Relaxation rate of a birth–death process with cooperatively repressed production

A count n = 0, 1, 2, … rises by one at rate b(n) = 100/(n² + 9) (cooperatively repressed production) and falls by one at rate d(n) = n + 0.02n(n − 1)(n − 2) (decay + three-body loss). Bound the generator's gap Δ, with no cut-off on n.

Bounds are rounded outwards (lower ones down, upper ones up), and the constant B in Hardy's inequality is rounded up. Percentages come from the printed bounds.

For any observable f, the differences f(n+1) − f(n) decay under a tridiagonal matrix whose row n is −d(n), a(n) = b(n) + d(n+1), −b(n+1). Constants drop out, so its lowest level is Δ. A positive trial vector with successive ratios v(n) gives Chen's Barta-type bound Δ ≥ inf κ(n), κ = a(n) − d(n)/v(n−1) − b(n+1)v(n).
With v = 1, κ = (3n⁶ + 3n⁵ + 101n⁴ + 97n³ + 1166n² + 10630n + 9500)/[50(n² + 9)(n² + 2n + 10)], and runs 19/9, 43/13, 3.26, 2.92, 2.78, 2.92, …. Its least value is at n = 0, so Δ ≥ 19/9.

From π(n+1)/π(n) = b(n)/d(n+1), the equilibrium π runs 0.0019, 0.021, 0.10, 0.26, 0.32, 0.21, 0.072, 0.014, …, with median 4. Hardy's inequality gives Δ ≥ 1/(4B), where B is the largest product of a tail's probability and the resistance Σ1/(πb) between it and the median. From the unrounded π, the largest on each side are 0.385 × 0.698 for n ≤ 3 and 0.295 × 0.782 for n ≥ 5. So Δ ≥ 1/(4 × 0.269) ≥ 0.929.

To force κ ≥ x, take p(n) = b(n+1)v(n) from the pivots p(n) = a(n) − x − b(n)d(n)/p(n−1). Long values of b, d and a are shown to five digits, but used unrounded:
n | b | d | a | p at x = 2.96, rounded down | at 2.97, up
0 | 100/9 | 0 | 109/9 | 9.151 | 9.142
1 | 10 | 1 | 12 | 7.947 | 7.937
2 | 100/13 | 2 | 3514/325 | 5.916 | 5.904
3 | 50/9 | 3.12 | 2258/225 | 4.145 | 4.13
4 | 4 | 4.48 | 10.2 | 2.916 | 2.892
5 | 50/17 | 6.2 | 964/85 | 2.127 | 2.066
6 | 20/9 | 8.4 | 604/45 | 1.686 | 1.418
7 | 50/29 | 11.2 | 16.444 | 2.03 | −0.1438
8 | 100/73 | 14.72 | 20.450 | – | –
As p(7) ≥ b(8), continue with v = 1. Then κ(8 + j) − 2.96 ≥ (3j⁶ + 147j⁵ + 2953j⁴ + 30937j³ + 175210j² + 498430j + 544900)/[50(j² + 16j + 73)(j² + 18j + 90)] ≥ 0, so Δ ≥ 2.96. The pivot −0.1438 shows that a finite block has a level at or below 2.97, so Δ ≤ 2.97.

The same two tests, with x optimized:
pivots kept | tail v | Δ ≥ | Δ ≤ | width over the best upper bound | seconds
1 | 1 | 2.11 | 12.2 | 340% | 0.2
3 | 21/20 | 2.84 | 6.57 | 126% | 0.2
4 | 21/20 | 2.84 | 4.83 | 67% | 0.2
6 | 1 | 2.946 | 3.20 | 8.6% | 0.2
7 | 1 | 2.9592 | 3.008 | 1.6% | 0.2
9 | 1 | 2.96430 | 2.96465 | 0.012% | 0.2
10 | 1 | 2.96435 | 2.96437 | <0.001% | 0.2

So 2.96435 ≤ Δ ≤ 2.96437, a width of under 0.001% of the upper bound. Hardy reaches 31% of that bound, and v = 1 reaches 71%. The test function n has ⟨b⟩/Var n ≈ 4.54/1.53, about 1.00 times that bound (uncertified).